Closing an energy window from both sides: 10 electrons in 8 orbitals of 1,2,4-triazole with its N4–H8 bond stretched to 1.40 Å

1,2,4-triazole (C₂H₃N₃, SMILES c1nc[nH]n1, with its heavy atoms numbered from the left), with its N4–H8 bond stretched from 1.01 to 1.40 Å. Bond lengths in Å: N2–C3 1.31; C3–N4 1.35; N4–N5 1.34. We keep 10 electrons in 8 localized RHF/6-31G* orbitals, and freeze the other 26. Filled in the mean field: 1 = σ(N4–N5), 2 = σ(N4–H8), 3 = sp(N5), 4 = π(C3–N4), 5 = π(N2–C3). Empty: 6 = π*(N2–C3–N4), 7 = σ*(N4–H8), 8 = σ*(N4–N5).

H = Σ h_pq E_pq + ½ Σ (pq|rs)(E_pq E_rs − δ_qr E_ps), where E_pq = a_p†a_q + b_p†b_q, and a and b annihilate up and down electrons. Our bounds are for this finite model, defined by these rounded integrals, with h_pq = h_qp, (pq|rs) = (qp|rs) = (rs|pq) and all others zero. Repulsion integrals under 15 were replaced by their mean field. All energies are in millihartree.
h11 = −5164, h22 = −4156, h33 = −3893, h44 = −4121, h55 = −2885, h66 = −2989, h77 = −3295, h88 = −4007, h12 = −212, h13 = −178, h17 = 99, h18 = −158, h23 = −42, h27 = −736, h28 = −114, h37 = 30, h38 = 223, h45 = −78, h46 = −474, h56 = 139, h78 = −50
(11|11) = 811, (11|22) = 445, (11|33) = 497, (11|44) = 518, (11|55) = 263, (11|66) = 349, (11|77) = 402, (11|88) = 735, (22|22) = 663, (22|33) = 272, (22|44) = 474, (22|55) = 206, (22|66) = 307, (22|77) = 594, (22|88) = 438, (33|33) = 762, (33|44) = 303, (33|55) = 215, (33|66) = 247, (33|77) = 252, (33|88) = 550, (44|44) = 554, (44|55) = 283, (44|66) = 391, (44|77) = 415, (44|88) = 495, (55|55) = 493, (55|66) = 419, (55|77) = 195, (55|88) = 256, (66|66) = 467, (66|77) = 278, (66|88) = 342, (77|77) = 613, (77|88) = 395, (88|88) = 736
(12|12) = 20, (13|13) = 25, (14|14) = 40, (17|17) = 19, (18|18) = 185, (24|24) = 39, (27|27) = 170, (28|28) = 23, (38|38) = 45, (45|45) = 16, (46|46) = 80, (47|47) = 16, (48|48) = 23, (56|56) = 98, (78|78) = 18
(11|12) = 34, (11|13) = 15, (11|17) = −31, (11|18) = 17, (11|27) = 127, (11|28) = 41, (11|38) = −55, (11|46) = 100, (11|56) = −21, (22|12) = 17, (22|17) = 24, (22|18) = 107, (22|27) = 84, (22|38) = −31, (22|46) = 110, (22|56) = −35, (33|13) = 25, (33|17) = −17, (33|18) = −134, (33|27) = 41, (33|28) = 24, (33|37) = −30, (33|46) = 25, (33|78) = 15, (44|12) = 19, (44|17) = −15, (44|18) = 106, (44|27) = 133, (44|38) = −35, (44|46) = 99, (44|56) = −46, (44|78) = −18, (55|17) = −15, (55|27) = 35, (55|46) = −52, (55|56) = 64, (66|18) = 44, (66|27) = 72, (66|38) = −15, (66|45) = 25, (66|46) = −25, (66|56) = −20, (77|17) = 24, (77|18) = 92, (77|37) = 17, (77|38) = −27, (77|46) = 90, (77|56) = −29, (88|12) = 25, (88|17) = −29, (88|18) = −18, (88|27) = 129, (88|28) = 32, (88|38) = −37, (88|46) = 93, (88|56) = −19
(12|18) = 16, (12|27) = 22, (12|28) = 18, (13|18) = −20, (13|38) = −25, (14|24) = 19, (14|48) = 23, (14|68) = 18, (18|27) = 54, (18|46) = 51, (18|56) = −17, (18|78) = −17, (24|26) = 22, (24|47) = 22, (27|46) = 47, (28|78) = 16, (45|56) = −32

We want a narrow window on the energy E of the lowest singlet. Is the lower bound or the trial state more at fault? The variational 2-RDM (two-electron reduced density matrix) lower bound, or bootstrap, is a semidefinite program. Its unknowns are the one- and two-body moments (expectation values), and it minimizes ⟨H⟩ under conditions that the true state meets. The moments that it finds, the minimizer, need not be those of any state. They can be taken real, and averaged over spin rotations and the changes of orbitals' signs that leave H unchanged. We start with the sum rules ⟨N⟩ = 10, ⟨E_pq N⟩ = 10⟨E_pq⟩ and ⟨S²⟩ = 0, and with ⟨O†O⟩ ≥ 0 for every O that removes two electrons (the P condition), adds two (Q) or moves one (G). At each step we try further conditions, going on to larger ones, up to a limit, if none gains much. We shortlist them by their results, and from that list keep the cheapest that gains at least nine tenths as much as the best. We then try some larger trial states, and take the smallest that would gain more than that condition did. As if full CI were out of reach, we allow at most 999 coefficients.

For orbital 1, say, α1 = a1†a1, β1 = b1†b1, α1′ = 1 − α1, n1 = E11, m1 = 2 − n1, S1 is its spin, and z1, s1 and d1 project on zero, single and double occupation. A configuration lists the number of electrons in each orbital. The upper bound comes from a cheap configuration-interaction (CI) trial state, here CI in the configurations 22222000, 20222020, 02222002, 22220200, 21212110, 11222011, 12212101, 22202200 and 22022002, at −23595.076. Its main configurations, with their weights rounded down, are 22222000 96.0%, 20222020 1.5%, 22220200 0.88%, 02222002 0.54%, 22202200 0.32%, 21212110 0.25%. We start from the minimizer's likeliest configuration, and add others, now and later, in order of their gains in perturbation theory. Numbers are computed in floating point unless they are called proved. Proved bounds are rounded outwards. Unproved energies and gains can be off by 1 in their last digit, as we round them so that they add up. Working uses the printed numbers, an expectation value given without working uses the unrounded moments, and a 0 may be a small number rounded.

Step 1. P, Q and G give −23604.972, which leaves a gap of 9.896. We show a few of the moments, rounded, in units of 10⁻⁴. We mostly pick ones that differ a lot from the trial state's, or that a test below depends on.
moment | meaning | trial state | minimizer
d8 | σ*(N4–N5) doubly occupied | 59 | 87
z2 | σ(N4–H8) empty | 159 | 203
z4 | π(C3–N4) empty | 32 | 70
m5n7 | holes in π(N2–C3) times electrons in σ*(N4–H8) | 0 | 379
n6n7 | electrons in π*(N2–C3–N4) times electrons in σ*(N4–H8) | 25 | 468
S6·S8 | spin correlation of π*(N2–C3–N4) and σ*(N4–N5) | −1 | −14
E72² | a pair from σ(N4–H8) to σ*(N4–H8) | −2472 | −2757
Against the trial state, the minimizer changes the terms of H that move no electrons by +19.66. Among the others, it saves most on moving a pair from σ(N4–H8) to σ*(N4–H8) (−4.85), then a pair from π(N2–C3) to π*(N2–C3–N4) (−3.01), then a pair from π(C3–N4) to π*(N2–C3–N4) (−2.71).
With K = n6 + n7 + n8 electrons excited, ⟨K(K − 1)⟩/⟨K⟩ would be 1 for double excitations alone. It is 1.00 in the trial state and 2.26 in the minimizer, whose excitations come in larger bunches.

Erdahl's T1 condition is ⟨O†O + OO†⟩ ≥ 0 for any sum O of products of three annihilators. The three-body terms cancel. T2 is like T1, but for products of a creator followed by two annihilators. The negative eigenvalues of the whole T1 matrix, over spin orbitals, add up to −1401 in those units, with most weight on products of the orbitals 577 (9%), 247 (7%), 148 (6%) and 128 (5%). Those of T2 add up to −9244, led by 2†57 (4%), 7†26 (3%), 7†18 (2%) and 7†27 (2%).

To find the numbered tests, we scan thousands of simple inequalities at the minimizer, and pick a few that it breaks, favouring short ones with a large estimated gain.

(1) This tests the amplitude for moving an electron from π(C3–N4) to π*(N2–C3–N4) with the T2 operators u = b2†a2a4, v = b4†a4a6 and w = b7†a2a6, writing (u,v) for ⟨u†v + vu†⟩.
(u,u) = ⟨α2β2′α4 + α2′β2α4′⟩ = ⟨β2′ − α2′β2′ + α2′α4′ − β2′α4′⟩ = 230 − 203 + 26 − 22 = 31
(v,v) = ⟨α4β4′α6 + α4′β4α6′⟩ = ⟨α4′ − α4′β4′ − α4′α6 + β4′α6⟩ = 98 − 70 − 98 + 74 = 4
(w,w) = ⟨α2α6β7′ + α2′α6′β7⟩ = ⟨α6 − α2′α6 + α2′β7 − α6β7⟩ = 201 − 94 + 208 − 116 = 199
(u,v) = ⟨a6†b2†b4a2⟩ = −20
(u,w) = ⟨−a4†b7†b2a6⟩ = −77
(v,w) = ⟨−a4†b7†b4a2⟩ = 15
For O = 4u + 4v + w, (O,O) = 16(31) + 16(4) + 199 + 32(−20) + 8(−77) + 8(15) = −377, which is impossible. The trial state gives 170.

(2) W = 2 S1·S8 + S6·S8 vanishes unless σ*(N4–N5) has an unpaired electron. If only orbital 1 has one too, W ≥ −3/2, and if only 6 has, W ≥ −¾. If both have, W is ¾ in the quartet and −¾ ± ½√3 in the doublets. So, rounding down, W ≥ −(13/8) s8.
⟨(13/8) s8 + 2 S1·S8 + S6·S8⟩ = (13/8)(32) + 2(−26) + (−14) = −14, which is impossible. The trial state gives 3.1. Mixing in 14/17.1 ≈ 82% of the trial state would repair it, so alone it can close at most that much of the gap.

Braces limit O to some orbitals. Three sets in braces give the orbitals for each of O's three factors. Doublet or quartet limits O to that spin. We can ask that a few orbitals have a positive reduced density matrix, with only the electron numbers and spins that the other orbitals can complete. Its higher moments are new unknowns, shared with any other condition on those orbitals.
A condition's cost is its number of Lagrange multipliers: one for an equation or inequality, and r(r + 1)/2 for each spin block with r rows, which makes 6304 for P, Q and G. Its least eigenvalue is that of its matrix at the current minimizer, in the moments' units, with a row for each distinct product of operators. Its gain is the rise in the bound when we add it and solve again. A density matrix has a row for each allowed state. Higher moments are chosen to make the least eigenvalue as large as possible, even where kept conditions share them.
To search for good orbitals for a type of condition, we estimate the gains of many choices, solve with up to three of the most promising, and list the best. Other candidates may just take the orbitals of a numbered test. In all we solve with 11 conditions, and list 8.
condition | cost | least eigenvalue | gain
(2) alone | 1 | – | 0.039
(1) with any coefficients | 6 | −11 | 0.137
quartet T2 on {4,5,6} | 45 | −15 | 0.211
density matrix of {4,5,6} | 105 | −2.3 | 0.547
density matrix of {1,6,8} | 105 | −0.82 | 0.074
T1 on {2,4,5,6} | 220 | −23 | 0.480
T2 on {2,4,7}†{2,6}{4,6} | 276 | −30 | 0.186
density matrices of {2,5,6}, {4,5,6} and {5,6,7} | 315 | −5.1 | 0.827
We keep the density matrices of {2,5,6}, {4,5,6} and {5,6,7}, and the gap falls to 9.069.

We can also lower the upper bound. The trial state has 12 coefficients, one for each spin-adapted configuration, and we try some with more.
trial state | coefficients | fall in energy
the same CI with 12221101, 11222020, 00222022, 20220220, 22212100, 10212121, 20202220 and 22202002 added | 22 | 2.899
CI with no singly occupied orbital (DOCI) | 56 | −8.577
multireference CISD (up to two electrons moved from 22222000, 20222020 or 22220200) | 317 | 4.852
CISDT (up to three electrons moved from 22222000) | 466 | 3.373
We move to the same CI with 12221101, 11222020, 00222022, 20220220, 22212100, 10212121, 20202220 and 22202002 added, at −23597.975, and the gap falls to 6.170.

Step 2.
moment | meaning | trial state | minimizer
d8 | σ*(N4–N5) doubly occupied | 62 | 86
m4n7 | holes in π(C3–N4) times electrons in σ*(N4–H8) | 33 | 165
n6n7 | electrons in π*(N2–C3–N4) times electrons in σ*(N4–H8) | 40 | 189
S1·S8 | spin correlation of σ(N4–N5) and σ*(N4–N5) | −27 | −26
E81² | a pair from σ(N4–N5) to σ*(N4–N5) | −1471 | −1586
⟨K(K − 1)⟩/⟨K⟩ is 1.73, against 1.04 in the trial state.

The negative eigenvalues of T1 add up to −1054, led by 267 (9%), 247 (9%), 148 (6%) and 467 (6%). Those of T2 add up to −6532, led by 6†18 (3%), 6†27 (2%), 7†18 (2%) and 7†67 (2%).

(3) X = α1′ + β8 − α8 takes integer values, so X(X − 1) ≥ 0.
⟨½X(X − 1)⟩ = ⟨α8 − α1′α8 + α1′β8 − α8β8⟩ = 101 − 90 + 73 − 86 = −2, which is impossible. The trial state gives 0.1.

(4) W = 3 S1·S8 − S7·S8 vanishes unless σ*(N4–N5) has an unpaired electron. If only orbital 1 has one too, W ≥ −9/4, and if only 7 has, W ≥ −¼. If both have, W is ½ in the quartet and −½ ± ½√13 in the doublets. So, rounding down, W ≥ −(19/8) s8.
⟨(19/8) s8 + 3 S1·S8 − S7·S8⟩ = (19/8)(31) + 3(−26) − 12 ≈ −16.4, which is impossible. The trial state gives 4.6. So alone it can close at most 16.4/21 ≈ 78% of the gap.

We solve with 13 conditions, and list 9.
condition | cost | least eigenvalue | gain
(4) alone | 1 | – | 0.042
density matrix of {1,8} | 15 | −0.51 | 0.032
quartet T2 on {2,4,6} | 45 | −13 | 0.132
(3) for every choice of orbitals | 56 | – | 0.032
density matrix of {4,5,6} | 105 | 0 | 0.000
T2 on {2,4,6}†{2,4}{2,7} | 276 | −28 | 0.200
(4) for every choice of orbitals | 336 | – | 0.066
density matrix of {1,2,7,8} | 902 | −0.97 | 1.104
quartet T2 on {1,2,3,5,6,7,8}†{1,7,8}{2,7,8} | 903 | −27 | 0.766
The last addition has cut the gain of the density matrix of {4,5,6} from 0.547 to 0.000. We keep the density matrix of {1,2,7,8}, and the gap falls to 5.066.

trial state | coefficients | fall in energy
the same CI with 12122002 and 02220202 added | 24 | 0.434
the same CI with 12122002, 02220202, 21222010, 02222020, 22221100, 01212112, 02202202 and 20222002 added | 31 | 1.347
CISD (up to two electrons moved from 22222000) | 136 | −0.122
CI with at most two singly occupied orbitals | 476 | −9.256
We move to the same CI with 12122002, 02220202, 21222010, 02222020, 22221100, 01212112, 02202202 and 20222002 added, at −23599.322, and the gap falls to 3.719.

Step 3.
moment | meaning | trial state | minimizer
m2m4 | holes in σ(N4–H8) times holes in π(C3–N4) | 34 | 129
m2n6 | holes in σ(N4–H8) times electrons in π*(N2–C3–N4) | 41 | 171
m4n7 | holes in π(C3–N4) times electrons in σ*(N4–H8) | 34 | 157
n6n7 | electrons in π*(N2–C3–N4) times electrons in σ*(N4–H8) | 41 | 193
E62E74 | electrons from σ(N4–H8) to π*(N2–C3–N4) and from π(C3–N4) to σ*(N4–H8) | 528 | 792
Against the trial state, the minimizer changes the terms of H that move no electrons by +8.63. Among the others, it saves most on moving two electrons from σ(N4–H8) and π(C3–N4) to π*(N2–C3–N4) and σ*(N4–H8) (−1.63), then a pair from π(C3–N4) to π*(N2–C3–N4) (−1.19), then a pair from π(N2–C3) to π*(N2–C3–N4) (−1.11).
⟨K(K − 1)⟩/⟨K⟩ is 1.52, against 1.04 in the trial state.

The negative eigenvalues of T1 add up to −698, led by 478 (10%), 247 (10%), 267 (9%) and 148 (5%). Those of T2 add up to −4751, led by 6†27 (3%), 6†18 (2%), 2†47 (2%) and 2†46 (2%).

(5) This tests the amplitude for moving two electrons from σ(N4–H8) and π*(N2–C3–N4) to π(C3–N4) and σ*(N4–H8) with the T2 operators u = b2†a2a6, v = b4†a2a7 and w = b2†a4a7.
(u,u) = ⟨α2β2′α6 + α2′β2α6′⟩ = ⟨α2′ − α2′β2′ − α2′α6 + β2′α6⟩ = 224 − 196 − 48 + 37 = 17
(v,v) = ⟨α2β4′α7 + α2′β4α7′⟩ = ⟨α2′ − α2′β4′ − α2′α7 + β4′α7⟩ = 224 − 27 − 223 + 34 = 8
(w,w) = ⟨β2′α4α7 + β2α4′α7′⟩ = ⟨α4′ − β2′α4′ + β2′α7 − α4′α7⟩ = 88 − 27 + 199 − 45 = 215
(u,v) = ⟨−a7†b2†b4a6⟩ = −12
(u,w) = ⟨a4†a7†a6a2⟩ = −70
(v,w) = ⟨−a4†b4†b2a2⟩ = −23
For O = 3u + 2v + w, (O,O) = 9(17) + 4(8) + 215 + 12(−12) + 6(−70) + 4(−23) = −256, which is impossible. The trial state gives 81. So alone it can close at most 256/337 ≈ 76% of the gap.

(6) This tests the amplitude for moving a pair from σ(N4–H8) to σ*(N4–H8) with the T1 operators u = a2a6b7, v = a4a7b7 and w = a2b2a4.
(u,u) = ⟨α2α6β7 + α2′α6′β7′⟩ = ⟨α2′ − α2′α6 − α2′β7 + α6β7⟩ = 224 − 48 − 199 + 44 = 21
(v,v) = ⟨α4α7β7 + α4′α7′β7′⟩ = ⟨α4′ − α4′α7 − α4′β7 + α7β7⟩ = 88 − 45 − 34 + 204 = 213
(w,w) = ⟨α2β2α4 + α2′β2′α4′⟩ = ⟨1 − α2′ − β2′ − α4′ + α2′β2′ + α2′α4′ + β2′α4′⟩ = 10000 − 224 − 224 − 88 + 196 + 38 + 27 = 9725
(u,v) = ⟨a4†a7†a6a2⟩ = −70
(u,w) = ⟨−a6†b7†b2a4⟩ = 276
(v,w) = ⟨a7†b7†b2a2⟩ = −1362
For O = 11u + 9v + w, (O,O) = 121(21) + 81(213) + 9725 + 198(−70) + 22(276) + 18(−1362) = −2785, which is impossible. The trial state gives 1258.

We solve with 17 conditions, and list 9. From a long list like this one we also drop some at random, but never the best of all.
condition | cost | least eigenvalue | gain
(5) alone | 1 | – | 0.066
T2 on {2,4}†{2,4}{6,7} | 172 | −20 | 0.084
T1 on {2,4,6,7} | 220 | −24 | 0.151
quartet T2 on {1,2,3,5,6,7,8}†{1,7,8}{2,7,8} | 903 | −10 | 0.059
quartet T2 on {2,4,6,7}†{4,6,8}{1,2,6,7,8} | 1176 | −29 | 0.396
T1 on {4,6}{1,2,7,8}{1,2,3,7,8} | 1386 | −36 | 0.444
density matrices of {2,3,4,6} and {2,4,6,7} | 1804 | −1.2 | 0.555
T1 on {1,2,4,6,7,8} | 2695 | −38 | 0.462
quartet T2 on {1,2,4,7,8}†{1,4,6,7,8}{2,4,6,7,8} | 2850 | −37 | 0.621
We keep quartet T2 on {1,2,4,7,8}†{1,4,6,7,8}{2,4,6,7,8}, and the gap falls to 3.098.

trial state | coefficients | fall in energy
the same CI with 21220210, 22202020, 12220201 and 21202210 added | 35 | 0.409
multireference CISD (up to two electrons moved from 22222000 or 20222020) | 228 | 0.083
multireference CISD (up to two electrons moved from 22222000, 20222020 or 22220200) | 317 | 0.606
CISDTQ (up to four electrons moved from 22222000) | 901 | 1.238
We move to CISDTQ (up to four electrons moved from 22222000), at −23600.560, and the gap falls to 1.860.

Step 4. The unit is now 10⁻⁵.
moment | meaning | trial state | minimizer
m3n6 | holes in sp(N5) times electrons in π*(N2–C3–N4) | 12 | 492
m3n7 | holes in sp(N5) times electrons in σ*(N4–H8) | 15 | 295
m3n8 | holes in sp(N5) times electrons in σ*(N4–N5) | 286 | 528
n6n8 | electrons in π*(N2–C3–N4) times electrons in σ*(N4–N5) | 330 | 1016
E72E64 | electrons from σ(N4–H8) to σ*(N4–H8) and from π(C3–N4) to π*(N2–C3–N4) | −10949 | −11751
⟨K(K − 1)⟩/⟨K⟩ is 1.30, against 1.06 in the trial state.

The negative eigenvalues of T1 add up to −2337, led by 148 (10%), 366 (8%), 466 (8%) and 456 (7%). Those of T2 add up to −17354, led by 4†36 (4%), 6†18 (4%), 3†14 (3%) and 1†36 (3%).

(7) X = α7 + α8 − α1′ − α3′ takes integer values, so X(X − 1) ≥ 0.
⟨½X(X − 1)⟩ = ⟨α1′ + α3′ + α1′α3′ − α1′α7 − α1′α8 − α3′α7 − α3′α8 + α7α8⟩ = 888 + 147 + 27 − 134 − 856 − 84 − 141 + 115 = −38, which is impossible. The trial state gives 0.8.

T2′ extends T2 by letting each of its two squares add its own single annihilators, on any of the same orbitals, to O.
We solve with 17 conditions, and list 9.
condition | cost | least eigenvalue | gain
quartet T2 on {3,4,6,8} | 300 | −82 | 0.075
density matrix of {1,3,7,8} | 902 | −1.3 | 0.169
density matrices of {2,3,4,6} and {2,4,6,7} | 1804 | −2.5 | 0.198
quartet T2 on {1,3,4,6}†{1,3,4,6,7,8}{2,3,4,6,7,8} | 3570 | −96 | 0.140
T1 on {1,2,3,4,6,7,8} | 6958 | −56 | 0.310
T2′ on {1,3,4,6,8} | 10455 | −137 | 0.243
all of T1 | 15792 | −135 | 0.401
T2′ on {1,2,3,4,5,6,8}†{1,3,4,6}{1,3,4,6,8} | 19138 | −140 | 0.315
quartet T2 | 25200 | −132 | 0.448
We keep quartet T2, and the gap falls to 1.412.

trial state | coefficients | fall in energy
the same CI with 10202221, 00220222 and 00202222 added | 904 | 0.025
the same CI with 10202221, 00220222, 00202222, 01202212, 10220221, 00212122, 01220212 and 20012122 added | 909 | 0.041
The condition gained more, so the trial state stays.

Step 5. The unit is now 10⁻⁴.
moment | meaning | trial state | minimizer
n6 | electrons in π*(N2–C3–N4) | 360 | 382
n7 | electrons in σ*(N4–H8) | 433 | 456
n6n8 | electrons in π*(N2–C3–N4) times electrons in σ*(N4–N5) | 33 | 68
E72E64 | electrons from σ(N4–H8) to σ*(N4–H8) and from π(C3–N4) to π*(N2–C3–N4) | −1095 | −1159
E81E72 | electrons from σ(N4–N5) to σ*(N4–N5) and from σ(N4–H8) to σ*(N4–H8) | −753 | −818
Against the trial state, the minimizer changes the terms of H that move no electrons by +3.23. Among the others, it saves most on moving two electrons from σ(N4–N5) and σ(N4–H8) to σ*(N4–H8) and σ*(N4–N5) (−0.70), then two electrons from σ(N4–H8) and π(C3–N4) to π*(N2–C3–N4) and σ*(N4–H8) (−0.60), then a pair from π(C3–N4) to π*(N2–C3–N4) (−0.46).

The negative eigenvalues of T1 add up to −39, led by 466 (15%), 567 (15%), 188 (12%) and 267 (12%). Those of T2 add up to −240, led by 2†27 (6%), 7†27 (5%), 5†56 (4%) and 6†56 (4%).

condition | cost | least eigenvalue | gain
all of T1 | 15792 | −3.4 | 0.249
T2 on {1,2,4,5,6,7}†{4,5,6,7,8}{2,4,5,6,7,8} | 26250 | −9.3 | 0.222
We keep all of T1, and the gap falls to 1.163.

trial state | coefficients | fall in energy
the same CI with 10202221, 00220222 and 00202222 added | 904 | 0.025
the same CI with 10202221, 00220222, 00202222, 01202212, 10220221, 00212122, 01220212 and 20012122 added | 909 | 0.041
The condition gained more, so the trial state stays.

Step 6.
moment | meaning | trial state | minimizer
n6 | electrons in π*(N2–C3–N4) | 360 | 381
m5n7 | holes in π(N2–C3) times electrons in σ*(N4–H8) | 11 | 32
n6n8 | electrons in π*(N2–C3–N4) times electrons in σ*(N4–N5) | 33 | 56
E72E64 | electrons from σ(N4–H8) to σ*(N4–H8) and from π(C3–N4) to π*(N2–C3–N4) | −1095 | −1163
E81E72 | electrons from σ(N4–N5) to σ*(N4–N5) and from σ(N4–H8) to σ*(N4–H8) | −753 | −808

The whole T1 matrix has hardly any negative part. The negative eigenvalues of T2 add up to −157, led by 2†27 (7%), 7†27 (7%), 5†56 (6%) and 5†55 (4%).

condition | cost | least eigenvalue | gain
density matrices of {1,5,6,7} and {1,5,6,8} | 1804 | −0.04 | 0.045
T2 on {1,2,4,5,6,7}†{4,5,6,7,8}{2,4,5,6,7,8} | 26250 | −6.4 | 0.167
We keep T2 on {1,2,4,5,6,7}†{4,5,6,7,8}{2,4,5,6,7,8}, and the gap falls to 0.996.

trial state | coefficients | fall in energy
the same CI with 10202221, 00220222 and 00202222 added | 904 | 0.025
the same CI with 10202221, 00220222, 00202222, 01202212, 10220221, 00212122, 01220212 and 20012122 added | 909 | 0.041
The condition gained more, so the trial state stays.

We stop here, as the conditions' gains have become small next to their total so far.

These six additions cost 71309. Leaving out each addition in turn would lose 0.006, 0.053, 0.000, 0.217, 0.194 and 0.167. So quartet T2 on {1,2,4,7,8}†{1,4,6,7,8}{2,4,6,7,8} could now be dropped. For comparison, with the last trial state, P, Q and G would leave 2.044 with all of T1 at a cost of 15792, or 0.188 with all of T2′ at a cost of 164856.

For the conditions that we kept, the Lagrange multipliers write H as a constant plus terms with nonnegative expectation values (a sum-of-squares certificate, too long to print). Rounding them and the trial state, checking in exact arithmetic and rounding the result outwards proves −23601.557 ≤ E ≤ −23600.559.
Evaluating the certificate in the trial state shows where the remaining gap is, rounded so as to add up: 0.072 in Q, 0.493 in G, 0.009 in the density matrices of {2,5,6}, {4,5,6} and {5,6,7}, 0.029 in the density matrix of {1,2,7,8}, 0.137 in quartet T2, 0.071 in all of T1 and 0.185 in T2 on {1,2,4,5,6,7}†{4,5,6,7,8}{2,4,5,6,7,8}. The other conditions have under 0.001 each. Full CI, which is affordable here, gives −23600.607, so 0.047 of the gap is the trial state's own error.